Sturmian bounds for H₁₀⁹⁺ as an evenly spaced chain

Nuclei 1–10, each of charge 1, are fixed on the z axis at 0, 0.5, 1, 1.5, 2, 2.5, 3, 3.5, 4 and 4.5. An electron in ℝ³, at distances r₁, …, r₁₀ from them, has H = −½Δ − 1/r₁ − … − 1/r₁₀ in atomic units. We enclose its ground energy E.

Bounds are rounded outwards (lower ones down, upper ones up), and the ratios Mv/v up for E's lower bound and down for its upper one. Gaps and percentages of −E come from the printed bounds.

The point group D∞h makes the sites within {1,10}, {2,9}, {3,8}, {4,7} and {5,6} equivalent. The table gives the distances Rᵢⱼ, the potential of the other charges Zⱼ, and ⟨H⟩ (rounded up) in each nucleus's own 1s orbital. Distances, overlaps and matrices are shown rounded, but used unrounded.
site | to 1,10 | to 2,9 | to 3,8 | to 4,7 | to 5,6 | Σ Zⱼ/Rᵢⱼ | 1s energy
1 | 4.5 | 0.5, 4 | 1, 3.5 | 1.5, 3 | 2, 2.5 | 5.66 | −4.65
2 | 0.5, 4 | 3.5 | 0.5, 3 | 1, 2.5 | 1.5, 2 | 7.44 | −5.33
3 | 1, 3.5 | 0.5, 3 | 2.5 | 0.5, 2 | 1, 1.5 | 8.19 | −5.81
4 | 1.5, 3 | 1, 2.5 | 0.5, 2 | 1.5 | 0.5, 1 | 8.57 | −6.11
5 | 2, 2.5 | 1.5, 2 | 1, 1.5 | 0.5, 1 | 0.5 | 8.73 | −6.25
Site 5 gives E ≤ −6.25, and merging all 10 units of charge gives E ≥ −50.

In the inner product of −½Δ + k²/2, k/rᵢ = Σₙ Pᵢₙ/n, where Pᵢₙ projects on the n² Sturmians of shell n about site i (hydrogen orbitals, all with exponent k). So H ≥ −k²/2 exactly when K = Σ ZᵢPᵢₙ/n is at most k (Birman–Schwinger). Past shell N, replacing 1/n by 1/(N+1) raises K and gives a lower bound on E, while replacing it by 0 gives an upper bound. As Σₙ Pᵢₙ = 1, either leaves a finite matrix.

For N = 1, K ≤ 5 + ½Σ ZᵢPᵢ₁, and that sum's nonzero eigenvalues are those of Mᵢⱼ = S(Rᵢⱼ)Zⱼ, with the overlap S(R) = (1+kR)e^(−kR). For a positive v, the top one lies between the least and greatest (Mv)ᵢ/vᵢ (Collatz–Wielandt). At k = 5.8, S(0.5) = 0.215, S(1) = 0.021, S(1.5) = 0.0016 and the rest are under 0.0005. Here are M, with its columns summed over equivalent sites, and a v:
M | 1,10 | 2,9 | 3,8 | 4,7 | 5,6 | v | Mv/v
1 | 1.000 | 0.215 | 0.021 | 0.002 | <0.001 | 1 | 1.237
2 | 0.215 | 1.000 | 0.215 | 0.021 | 0.002 | 1 | 1.452
3 | 0.021 | 0.215 | 1.000 | 0.215 | 0.022 | 1 | 1.473
4 | 0.002 | 0.021 | 0.215 | 1.002 | 0.235 | 1 | 1.474
5 | <0.001 | 0.002 | 0.022 | 0.235 | 1.215 | 1 | 1.474
So K ≤ 5 + 1.474/2 ≤ 5.8, and E ≥ −16.82.
For the upper bound, K ≥ Σ ZᵢPᵢ₁. At k = 2.7, S(0.5) = 0.609, S(1) = 0.249, S(1.5) = 0.088, S(2) = 0.029, S(2.5) = 0.0091, S(3) = 0.0028, S(3.5) = 0.00082 and the rest are under 0.0005. Here are M, with its columns summed over equivalent sites, and a v:
M | 1,10 | 2,9 | 3,8 | 4,7 | 5,6 | v | Mv/v
1 | 1.000 | 0.609 | 0.249 | 0.091 | 0.038 | 3 | 2.953
2 | 0.609 | 1.001 | 0.612 | 0.258 | 0.117 | 5 | 2.846
3 | 0.249 | 0.612 | 1.009 | 0.638 | 0.337 | 7 | 2.715
4 | 0.091 | 0.258 | 0.638 | 1.088 | 0.858 | 8 | 2.806
5 | 0.038 | 0.117 | 0.337 | 0.858 | 1.609 | 9 | 2.711
So K reaches 2.711 ≥ 2.7, and E ≤ −3.645.

More shells, with k tuned, give these bounds in interval arithmetic. Only functions invariant under D∞h are needed, as the ground state is positive.
N | functions | tail 10/(N+1) | lower | upper | gap/(−E) | time
1 | 5 | 5 | −16.5 | −3.7 | 157% | 20 ms
2 | 15 | 10/3 | −10.8 | −5.1 | 70% | 20 ms
3 | 30 | 5/2 | −9.16 | −6.25 | 36% | 20 ms
4 | 50 | 2 | −8.56 | −6.95 | 20% | 20 ms
6 | 105 | 10/7 | −8.23 | −7.78 | 5.5% | 30 ms
8 | 180 | 10/9 | −8.16 | −8.03 | 1.6% | 60 ms
12 | 390 | 10/13 | −8.138 | −8.114 | 0.30% | 0.1 s
16 | 680 | 10/17 | −8.1337 | −8.1260 | 0.095% | 0.4 s
20 | 1050 | 10/21 | −8.1326 | −8.1289 | 0.046% | 1.0 s
From N = 12 to 20 the gap falls like N^−3.7. The upper bound passes site 5's −6.25 by N = 4. An uncertified Ritz calculation in 466 Gaussians gives −8.1313.

A cut only misprices the weight beyond it. Here, uncertified, are the N = 20 trial state's weights ⟨Pᵢₙ⟩ in percent, the Gaussians' ⟨1/rᵢ⟩ = −∂E/∂Zᵢ, and the same derivative of the N = 2 lower bound.
site | n=1 | 2 | 3 | 4 | 5 | 6 | 7 | n>7 | ⟨1/rᵢ⟩ | at N=2
1 | 0.5 | 2.6 | 7.5 | 14.1 | 19.0 | 19.0 | 14.6 | 22.7 | 0.493 | 1.29
2 | 3.3 | 8.6 | 16.0 | 20.1 | 19.4 | 14.0 | 8.1 | 10.5 | 0.676 | 1.46
3 | 11.9 | 18.4 | 22.7 | 18.9 | 13.5 | 6.9 | 3.4 | 4.3 | 0.977 | 1.71
4 | 27.0 | 27.6 | 22.5 | 11.2 | 6.8 | 2.1 | 1.3 | 1.5 | 1.36 | 1.96
5 | 40.3 | 32.3 | 18.6 | 4.3 | 3.2 | 0.2 | 0.6 | 0.5 | 1.65 | 2.11
So ⟨−½Δ⟩ ≈ −8.131 + 2×0.493 + 2×0.676 + 2×0.977 + 2×1.36 + 2×1.65 ≈ 2.2. Cutting only some sites from 16 shells to 2 drops the lower bound from −8.134 to −8.973 for {1,10} (10% of −E), −8.724 for {2,9} (7.3%), −8.474 for {3,8} (4.2%), −8.297 for {4,7} (2.0%) and −8.205 for {5,6} (0.87%).

Changing the charge of {4,7}, at N = 16:
charge | E
0.25 | [−6.2167, −6.2097]
0.5 | [−6.8265, −6.8199]
0.75 | [−7.4664, −7.4596]
1 | [−8.1337, −8.1260]
1.25 | [−8.8273, −8.8179]
1.5 | [−9.548, −9.535]
E is concave in it, with slope −2⟨1/r₄⟩. So the chords from 1 to 0.75 and 1.25 prove 1.3 ≤ ⟨1/r₄⟩ ≤ 1.41.